Zero-point energy of ¹²⁷I¹⁹F⁺ from local energies

The ²Π state of ¹²⁷I¹⁹F⁺, not rotating and with electron spin ignored, is modelled in cm⁻¹ on the whole line by

H = −4.081 d²/dx² + V, V = 30550y² + 600y³ + 600y⁴, y = 1 − e⁻ˣ < 1.

Here x = 2(r − 1.844) for a bond length r in Å, and the reduced mass 16.525 u gives the kinetic coefficient K = 4.081. V was fitted to CCSD(T)/def2-TZVPP energies from 1.66 to 2.15 Å (rms error 8 cm⁻¹ about its unrounded minimum) and made to keep a single well outside that range; the rounded numbers define H.

Enclose the lowest eigenvalue E₀, and test the spectroscopic formulas for ¹²⁷I¹⁹F⁺ against it. All claims are about this model, not about experiment.

Bounds, including any figure marked "at least", are rounded outwards (lower ones down, upper ones up). Slacks and percentages come from the printed numbers.

Expanding, V = 30550(x² − 0.9804x³ + 0.5735x⁴ + …). Perturbation theory then gives levels Y₀₀ + ωₑ(v + ½) − ωₑxₑ(v + ½)², with ωₑ = 2√(4.081·30550) = 706.185670, ωₑxₑ = 3.843500 and Dunham's constant Y₀₀ = 0.019693.

A Morse curve D(y − η)² has levels (2v + 1)√(KD)(1 − η) − K(v + ½)². With D = 30410 and η = −9×10⁻⁵, V minus that curve is about −0.0002463 − 5.474y + 140y² + 600y³ + 600y⁴, which is at least −0.05 (lowest at y = 0.018). So

E₀ ≥ √(4.081·30410)·1.00009 − 4.081/4 − 0.05 ≥ 351.24.

For A = d/dx + W(y), H = K A†A + U with U = V − KW² + K(1 − y)dW/dy, so E₀ ≥ min U. A linear W repeats the Morse comparison. A term wy² in W would cancel the 600y³ at w ≈ 0.850, and keeps U bounded below for |w| < √(600/4.081) = 12.1. Take

W = −0.49018 + 86.526y + 0.85y²,
U ≈ 352.132 + 0.002568y − 6.958y² − 0.2914y³ + 597.1y⁴.

U has minima 352.1117 at y = −0.076 and 352.1118 at y = 0.076, so E₀ ≥ 352.111. That removes 96% of the Morse bound's slack. It is still 0.040 under the best upper bound below, 352.1514280. In an uncertified grid solution the discarded K⟨A†A⟩ accounts for 1.3×10⁻⁵ cm⁻¹, and the rest is the mean of U above the bound.

From above, take φ = exp(−86.01x − 86.5e⁻ˣ). Integrating by parts, 173⟨yⁿ⁺¹⟩ = (0.98 − n)⟨yⁿ⟩ + n⟨yⁿ⁻¹⟩, so ⟨y⟩ = 0.005665, ⟨y²⟩ = 0.00577969194, ⟨y³⟩ = 3.1412×10⁻⁵ and ⟨y⁴⟩ = 9.9859×10⁻⁵. The kinetic energy is 4.081·86.01/2, and

E₀ ≤ ⟨H⟩ ≈ 175.503405 + 176.569589 + 0.018847 + 0.059915, at most 352.15176.

The local energy Hφ/φ ≈ 352.027 − 7.06y + 14.94y² + 600y³ + 600y⁴ has variance σ² = 0.48982. Also V ≥ 30400y² − 1, which puts E₁ above 1046. Temple's inequality, E₀ ≥ ⟨H⟩ − σ²/(E₁ − ⟨H⟩), then lowers ⟨H⟩ by 0.48982/(1046 − 352.15176) ≈ 0.000706, to E₀ ≥ 352.15105.

Now multiply φ by a polynomial F(y). Any positive ψ gives Barta's bound E₀ ≥ min Hψ/ψ, which is the factorization with W = −ψ′/ψ; a linear program chooses F for it. Temple's bound uses the F of lowest energy (Ritz's). Each slack is the distance below 352.1514280, relative to the anharmonic shift |E₀ − ωₑ/2| = 0.941.

degree ≤ | Barta | slack | Temple | slack | Ritz (upper) | time
0 | 302.11 | 5320% | 352.15105 | 0.040% | 352.15176 | 200 ms
2 | 351.48 | 71% | 352.15102 | 0.043% | 352.15164 | 400 ms
4 | 352.070 | 8.7% | 352.1514268 | 0.00013% | 352.1514283 | 400 ms
6 | 352.1500 | 0.15% | 352.1514279 | 1.1×10⁻⁵% | 352.1514280 | 700 ms
8 | 352.151366 | 0.0066% | 352.1514279 | 1.1×10⁻⁵% | 352.1514280 | 1.4 s

Barta's certificate for degree ≤ 6 is F = 1 + 0.000303y − 0.015122y² − 0.2902y³ − 0.4304y⁴ − 0.311y⁵ + 0.05y⁶. Its local energy dips to 352.15006 at y = −0.152, 352.15002 at y = −0.015 and 352.15001 at y = 0.114, while φ has an rms width of 0.076 in y. Sturm's theorem shows that neither F nor (H − 352.15)(Fφ)/φ has a root with y ≤ 1.

Barta's bound passes Temple's for φ alone at degree 8. For ¹²⁷I¹⁹F⁺ the best enclosure is 352.1514279 ≤ E₀ ≤ 352.1514280 cm⁻¹. Hence ωₑ/2 = 353.093 is too high by at least 0.94, ωₑ/2 − ωₑxₑ/4 = 352.1320 is too low by at least 0.019 and ωₑ/2 − ωₑxₑ/4 + Y₀₀ = 352.151653 is too high by at least 0.00022.

Gaps and ratios use the printed bounds unless stated. Intermediate decimals and uncertified values are each rounded from full precision. The final lower bound is the table's at degree 6, and the worked certificates are lower rungs.